Weighted clusters for the spin-1 Heisenberg model on a bond-depleted triangular lattice, J = (0.5, 0.4, 0.5, 1)

Spins 1 sit on an infinite triangular lattice with 2/9 of its bonds removed. Its 2D cell has three sites (A1, A2, B), and B(1,−1) is B shifted by (1,−1) cells. Each cell's seven bonds form four symmetry classes:
class 1, J₁ = 0.5: A1–B(1,−1), A2–B (making three-site paths)
class 2, J₂ = 0.4: A1–A2(−1,0) (making dimers)
class 3, J₃ = 0.5: A1–A2, A1–A2(0,−1) (making chains)
class 4, J₄ = 1: A1–B, A2–B(1,0) (making three-site paths)
H = Σ J Sᵢ·Sⱼ counts each bond once, with ħ = 1. Bound the ground-state energy per site, e.

Bounds are rounded outwards (lower ones down, upper ones up), and a tiny safety margin can shift even round values. Unless stated otherwise, gaps and percentages come from the printed numbers.

Let c₁, c₂, c₃, c₄ be the means of ⟨S·S⟩ over each class. Then e = (1/3)c₁ + (2/15)c₂ + (1/3)c₃ + (2/3)c₄. Adding angular momenta shows 2c₄ ≥ −3 on a two-arm star (B, A1, A2(−1,0)), c₁ + c₃ + c₄ ≥ −3 on a triangle (A1, A2, B) and c₂ + 2c₄ ≥ −3 on a triangle (A1, B, A2(−1,0)). Multiplying by 1/30, 1/3 and 2/15 and summing gives e ≥ −1.5000.

Any state bounds e from above. These repeat a unit along the given cell vectors, perhaps with commuting or disjoint gates on top, so that interval arithmetic can evaluate them on the infinite lattice.
optimized unit | repeated by | e ≤
twelve unentangled spins | (2,0) (0,2) | −0.7351
three spins with 7 commuting gates exp(−iθSᶻSᶻ), one a bond, in local axes | (1,0) (0,1) | −0.9258
one 9-site cluster | (3,−1) (0,1) | −0.9854
one 9-site cluster joined by three 3-site gates | (1,0) (1,−3) | −1.0158

For Anderson's cluster bound, spread one cell's total couplings, 1 for c₁, 0.4 for c₂, 1 for c₃ and 2 for c₄, over the matching terms in a cluster, to make an operator W. Averaged over its symmetry copies, ⟨W⟩ = 3e in the ground state, so e ≥ λ/3 for its lowest eigenvalue λ. The weights can be tuned, and other terms added with weights that cancel over equivalent places, since neither changes that average. These are five of 38 clusters tried with tuned weights, each the best trade-off of bound and simplicity in its size range, except IV, picked as a weaker contrast:
I, B with its four neighbours: B, A1, A2(−1,0), A2, A1(−1,1)
II, A1 with its five neighbours: A1, A2, B, A2(−1,0), B(1,−1), A2(0,−1)
III, A1 with its five neighbours and two further sites: A1, A2, B, A2(−1,0), B(1,−1), A2(0,−1), A1(−1,1), A1(1,−1)
IV, a class-2 bond with four of its seven neighbours and two further sites: A1, A2(−1,0), A1(−1,0), A2(0,−1), B(−1,0), B(1,−1), A1(1,−1), A2(−2,0)
V, A1 with its five neighbours and three further sites: A1, A2, B, A2(−1,0), B(1,−1), A2(0,−1), A1(−1,1), A1(1,−1), A2(1,−1)

The table has certified lower bounds on e, with the number of free weights in brackets. The gap is from a row's best bound to the best trial state's energy, relative to that energy's magnitude, 1.0158.
cluster | sites | bonds by class | equal weights | tuned weights | added pair terms | added four-site terms | gap | seconds
I | 5 | 2+1+2+2 | −1.1815 | none free | none free | none free | 16% | <0.1
II | 6 | 2+1+2+3 | −1.2699 | −1.1321 (4) | −1.1201 (8) | none free | 10% | 0.2
III | 8 | 3+2+3+4 | −1.1763 | −1.1160 (8) | −1.0981 (20) | −1.0956 (29) | 7.9% | 2
IV | 8 | 2+3+2+4 | −1.3787 | −1.2522 (2) | −1.1998 (4) | none free | 18% | 0.7
V | 9 | 4+2+4+4 | −1.1411 | −1.1092 (10) | −1.0938 (30) | not run | 7.7% | 7
On V, tuned weights close 25% of the gap from −1.1411 and added pair terms 12%. The 6 sites of II beat the 8 of IV by 0.0797.

Number the sites of V from 1 to 9. Each row's terms share its weight evenly.
for | terms | equal weight | mean in a ground state of that W | tuned weight
c₁ | 1–5 | 0.25 | 0.042 | 0.392
c₁ | 2–3 | 0.25 | −0.079 | 0.381
c₁ | 3–7 | 0.25 | −0.189 | 0.135
c₁ | 5–9 | 0.25 | −0.110 | 0.092
c₂ | 1–4 | 0.2 | −0.164 | 0.335
c₂ | 6–8 | 0.2 | 0.015 | 0.065
c₃ | 1–2 | 0.25 | −1.036 | 0.427
c₃ | 1–6 | 0.25 | −0.873 | 0.449
c₃ | 4–7 | 0.25 | −1.235 | 0.079
c₃ | 8–9 | 0.25 | −1.168 | 0.045
c₄ | 1–3 | 0.5 | −1.078 | 0.843
c₄ | 3–4 | 0.5 | −1.031 | 0.581
c₄ | 5–6 | 0.5 | −1.223 | 0.375
c₄ | 5–8 | 0.5 | −1.130 | 0.201
Equal weights let c₄ be −1.223 on 5–6 but −1.031 on the equivalent 3–4. Tuning gives these two terms the weights 0.38 and 0.58, and both means become −1.114 in a mixture of the tuned W's lowest states. For total Sᶻ = 0, 1, 2, 3, 4, W's lowest levels are −3.3274, −3.3274, −3.3268, −3.3113, −3.2525, and no other sector goes below the least of them. With these rounded weights, interval Cholesky factorization proves W ≥ −3.3275, so e ≥ −1.1092.

That optimum still tells apart operators that the lattice makes equivalent. Added terms equalize the sets (a), (b) and (c) in turn, each the best of up to four tried, using seven of the 20 further free weights.
set | added terms | mean just before its turn | weight
(a) | S·S on 1–7 | 0.725 | 0.009
(a) | S·S on 1–8 | 0.545 | −0.143
(a) | S·S on 2–4 | 0.796 | 0.148
(a) | S·S on 6–9 | 0.537 | −0.014
(b) | (S·S)² on 1–3 | 1.728 | 0.066
(b) | (S·S)² on 3–4 | 1.701 | −0.006
(b) | (S·S)² on 5–6 | 1.556 | −0.058
(b) | (S·S)² on 5–8 | 1.674 | −0.002
(c) | S·S on 2–9 | 0.624 | 0.014
(c) | S·S on 4–6 | 0.040 | −0.014
The 14 earlier weights are now 0.338, 0.451, 0.165, 0.046, 0.401, −0.001, 0.424, 0.454, 0.078, 0.044, 1.03, 0.608, 0.248, 0.114. With this rounding, W ≥ −3.2910, so e ≥ −1.0970, a gain of 0.0122. With unrounded weights, the three steps bring 73%, 16% and 12% of the gain (101% in all, owing to rounding). The table's −1.0938 comes from a separate certificate, with all 30 free weights tuned to seven decimals.

The best lower bound is the table's entry for V with added pair terms, whose certificate isn't printed. So −1.0938 ≤ e ≤ −1.0158, which is 0.2807 to 0.3587 below the unentangled state's −0.7351. Diagonalizing 12 sites with periods (2,0) (0,2) gives an uncertified −1.0832.
uncertified mean | optimum of cluster V | best trial state | difference × coefficient in e
c₁ | −0.2235 | −0.0579 | 0.0552
c₂ | −0.1065 | −0.0166 | 0.0120
c₃ | −0.8043 | −0.6418 | 0.0542
c₄ | −1.1055 | −1.1705 | −0.0433
The last column adds up to 0.0781, which differs from cluster V's gap of 0.0780 owing to rounding.

Retuning cluster III, without added terms, at other values of J₃ gives these bounds, beside its uncertified means:
J₃ | e ≥ | c₁ | c₂ | c₃ | c₄
−0.1 | −1.1957 | −1.08 | 0.91 | 0.93 | −1.34
0.1 | −1.0742 | −1.04 | 0.88 | 0.89 | −1.35
0.3 | −1.0259 | −0.69 | −0.20 | −0.32 | −1.06
0.7 | −1.2368 | −0.16 | −0.16 | −0.96 | −1.07
0.9 | −1.3731 | −0.04 | −0.22 | −1.09 | −1.02
1.3 | −1.6820 | 0.15 | −0.20 | −1.22 | −0.97
Used as a trial state at another J₃, the original ground state has energy e + ((2/3)c₃)(J₃ − 0.5), which can't be below that row's bound. Since e ≤ −1.0158, J₃ = 1.3 gives c₃ ≥ (−1.6820 + 1.0158)/(8/15) ≥ −1.250 and J₃ = 0.3 gives c₃ ≤ (−1.0259 + 1.0158)/(−2/15) ≤ 0.076.